Squares of differential operators for a quartic dispersion

(a) On the line, with p = −i d/dx, let H = p⁴ + 3x⁴ + 4x². Enclose E₀, the infimum of ⟨H⟩.
(b) As in (a), with H = p⁴ + 4x⁴ + 4x².

Bounds are rounded outwards (lower ones down, upper ones up). Gaps and percentages come from the rounded numbers as printed.

(a) H is real, so take ψ real. Products are reduced by parts: ∫fψψ′ = −½∫f′ψ², ∫fψ′ψ″ = −½∫f′ψ′² and ∫fψψ″ = ∫(½f″ψ² − fψ′²).

The squares
  ‖ψ″ + (3/4)ψ‖² = ⟨p⁴ − (3/2)p² + 9/16⟩
  3‖x²ψ − (1/3)ψ‖² = ⟨3x⁴ − 2x² + 1/3⟩
  (3/2)‖ψ′ + 2xψ‖² = ⟨(3/2)p² + 6x² − 3⟩
add up to ⟨H − 101/48⟩, so E₀ ≥ 101/48 > 2.10.

Mixing xψ′ into the squares does better:
  ‖ψ″ + (43/25)x²ψ + (46/25)xψ′ + (29/25)ψ‖² = ⟨p⁴ − (34/625)px²p − (104/25)p² + (1849/625)x⁴ − (688/125)x² + 1657/625⟩
  (26/625)‖x²ψ + (11/13)xψ′ − (11/13)ψ‖² = ⟨(242/8125)px²p + (26/625)x⁴ − (22/125)x² + 484/8125⟩
  (8/325)‖xψ′ + (5/8)ψ‖² = ⟨(8/325)px²p − 3/520⟩
  (104/25)‖ψ′ + (79/52)xψ‖² = ⟨(104/25)p² + (6241/650)x² − 158/25⟩
  (51/650)‖xψ‖² = ⟨(51/650)x²⟩
These add up to ⟨H − 723/200⟩, so E₀ ≥ 723/200 > 3.61.

The state e^(−3x²/4) has ⟨p⁴⟩ = 27/16, ⟨x⁴⟩ = 1/3 and ⟨x²⟩ = 1/3, so E₀ ≤ 27/16 + 1 + 4/3 = 193/48 < 4.03.

The state (1 − x²/6)e^(−x²/2) has ⟨p⁴⟩ = 235/164, ⟨x⁴⟩ = 59/164 and ⟨x²⟩ = 29/82, so E₀ ≤ 235/164 + 177/164 + 58/41 = 161/41 < 3.93.

So 3.61 ≤ E₀ ≤ 3.93, a gap of 8.3% of the height above the least value of H's Weyl symbol (3.85). Numerically (uncertified) E₀ ≈ 3.851. On the same scale the lower bounds 2.10 and 3.61 miss it by 45% and 6.3%, and the upper bounds 4.03 and 3.93 by 4.6% and 2.1%.

(b) The squares
  ‖ψ″ + ψ‖² = ⟨p⁴ − 2p² + 1⟩
  4‖x²ψ − (5/16)ψ‖² = ⟨4x⁴ − (5/2)x² + 25/64⟩
  2‖ψ′ + (7/4)xψ‖² = ⟨2p² + (49/8)x² − 7/2⟩
  (3/8)‖xψ‖² = ⟨(3/8)x²⟩
add up to ⟨H − 135/64⟩, so E₀ ≥ 135/64 > 2.10.

Mixing xψ′ into the squares does better:
  ‖ψ″ + 2x²ψ + 2xψ′ + (4/3)ψ‖² = ⟨p⁴ − (14/3)p² + 4x⁴ − (20/3)x² + 28/9⟩
  (14/3)‖ψ′ + (3/2)xψ‖² = ⟨(14/3)p² + (21/2)x² − 7⟩
  (1/6)‖xψ‖² = ⟨(1/6)x²⟩
These add up to ⟨H − 35/9⟩, so E₀ ≥ 35/9 > 3.88.

The state e^(−3x²/4) has ⟨p⁴⟩ = 27/16, ⟨x⁴⟩ = 1/3 and ⟨x²⟩ = 1/3, so E₀ ≤ 27/16 + 4/3 + 4/3 = 209/48 < 4.36.

The state (1 − x²/5)e^(−x²/2) has ⟨p⁴⟩ = 537/332, ⟨x⁴⟩ = 105/332 and ⟨x²⟩ = 55/166, so E₀ ≤ 537/332 + 105/83 + 110/83 = 1397/332 < 4.21.

So 3.88 ≤ E₀ ≤ 4.21, a gap of 8.0% of the height above the least value of H's Weyl symbol (4.14). Numerically (uncertified) E₀ ≈ 4.143. On the same scale the lower bounds 2.10 and 3.88 miss it by 49% and 6.4%, and the upper bounds 4.36 and 4.21 by 5.2% and 1.6%.